Three lower bounds compared for a linear-plus-cubic potential in three dimensions

A particle in three dimensions has H = −∇² + V with V = 2r³ + r/2 (ħ²/2m = 1). E₀ is its lowest energy. Bound E₀ by a solvable potential, by a factorization and by Temple's inequality.

Bounds are rounded outwards (lower ones down, upper ones up), and energy variances are rounded up. Gaps, percentages and ratios of misses come from the rounded numbers as printed.

The ground state has no node, so work among radial states. Here ∇²ψ = ψ″ + 2ψ′/r, with weight r².

The harmonic potential V₀ = 25r²/9 has levels eₙ = (5/3)(4n + 3). Since
  V − V₀ + 10/27 = 2r³ − 25r²/9 + r/2 + 10/27 = (r − 5/6)²(2r + 8/15) + r²/45 ≥ 0
min–max gives E₀ ≥ 5 − 10/27 = 125/27.

For real W(r), integrating ‖ψ′ + Wψ‖² by parts gives H = A†A + U, with A = d/dr + W and U = V + div W − W², where div W = W′ + 2W/r (it is enough to treat ψ that vanish near r = 0). As A†A ≥ 0, E₀ ≥ inf U, and a number lies under U if the difference can be written with no negative term. With W = kr + b + a/r, U = 2r³ − k²r² + (1/2 − 2bk)r − 2ak − b² + 3k + (2b − 2ab)/r + (a − a²)/r², and inf U is largest near a = 0.0818, b = −0.307 and k = 2.03. For W = 2r − 5/16 + 3/(32r),
  div W = 6 − 5/(8r) + 3/(32r²) and W² = 4r² − 5r/4 + 121/256 − 15/(256r) + 9/(1024r²)
  U = 2r³ − 4r² + 7r/4 + 1415/256 − 145/(256r) + 87/(1024r²)
  r²(U − 239/50) = 2r⁵ − 4r⁴ + 7r³/4 + 4783r²/6400 − 145r/256 + 87/1024 = (r − 3/10)²[2r(r − 1)² + (6/5)(r − 211/240)² + 559/96000] + 7r/2000 + 3/3125 ≥ 0
so E₀ ≥ 239/50 = 4.78.

Let E₁ be the next level in this sector. The harmonic potential V₀ = 4r² has levels eₙ = 2(4n + 3). Since
  V − V₀ + 7/4 = 2r³ − 4r² + r/2 + 7/4 = 2r(r − 5/4)² + (r − 21/16)² + 7/256 ≥ 0
min–max gives E₁ ≥ 14 − 7/4 = 49/4. If E₁ ≥ ρ, then (H − E₀)(H − ρ) ≥ 0, so a state of mean energy η < ρ and variance σ² gives Temple's bounds η − σ²/(ρ − η) ≤ E₀ ≤ η.

For ψ = (1 + 3r)φ with φ = e^(−3r), (H − 6)ψ = (6r⁴ + 2r³ + 3r²/2 − 89r/2 + 21)φ. Averaging over the normalized φ², ⟨rⁿ⁺¹⟩/⟨rⁿ⟩ = (n + 3)/6, so ⟨r⟩ = 1/2, ⟨r²⟩ = 1/3, ⟨r³⟩ = 5/18, ⟨r⁴⟩ = 5/18, ⟨r⁵⟩ = 35/108, ⟨r⁶⟩ = 35/81, ⟨r⁷⟩ = 35/54 and ⟨r⁸⟩ = 175/162. Then
  ‖ψ‖² = ⟨9r² + 6r + 1⟩ = 3 + 3 + 1 = 7
  (ψ, (H − 6)ψ) = ⟨18r⁵ + 12r⁴ + 13r³/2 − 132r² + 37r/2 + 21⟩ = 35/6 + 10/3 + 65/36 − 44 + 37/4 + 21 = −25/9
  ‖(H − 6)ψ‖² = ⟨36r⁸ + 24r⁷ + 22r⁶ − 528r⁵ + 305r⁴/4 − 99r³/2 + 8173r²/4 − 1869r + 441⟩ = 350/9 + 140/9 + 770/81 − 1540/9 + 1525/72 − 55/4 + 8173/12 − 1869/2 + 441 = 56929/648
so η = 6 + (−25/9)/7 = 353/63 and σ² = (56929/648)/7 − (25/63)² < 12.4. Thus E₀ ≥ 353/63 − 12.4/(49/4 − 353/63) > 3.73.

So 4.78 ≤ E₀ ≤ 5.61, a gap of 17% of the zero-point energy. Numerically (uncertified) E₀ ≈ 4.971. On the same scale the lower bounds 4.62, 4.78 and 3.73 miss it by 7.1%, 3.8% and 25%, and the upper by 13%. Here the factorization comes 0.351/0.191 ≈ 1.8 times closer than the solvable potential.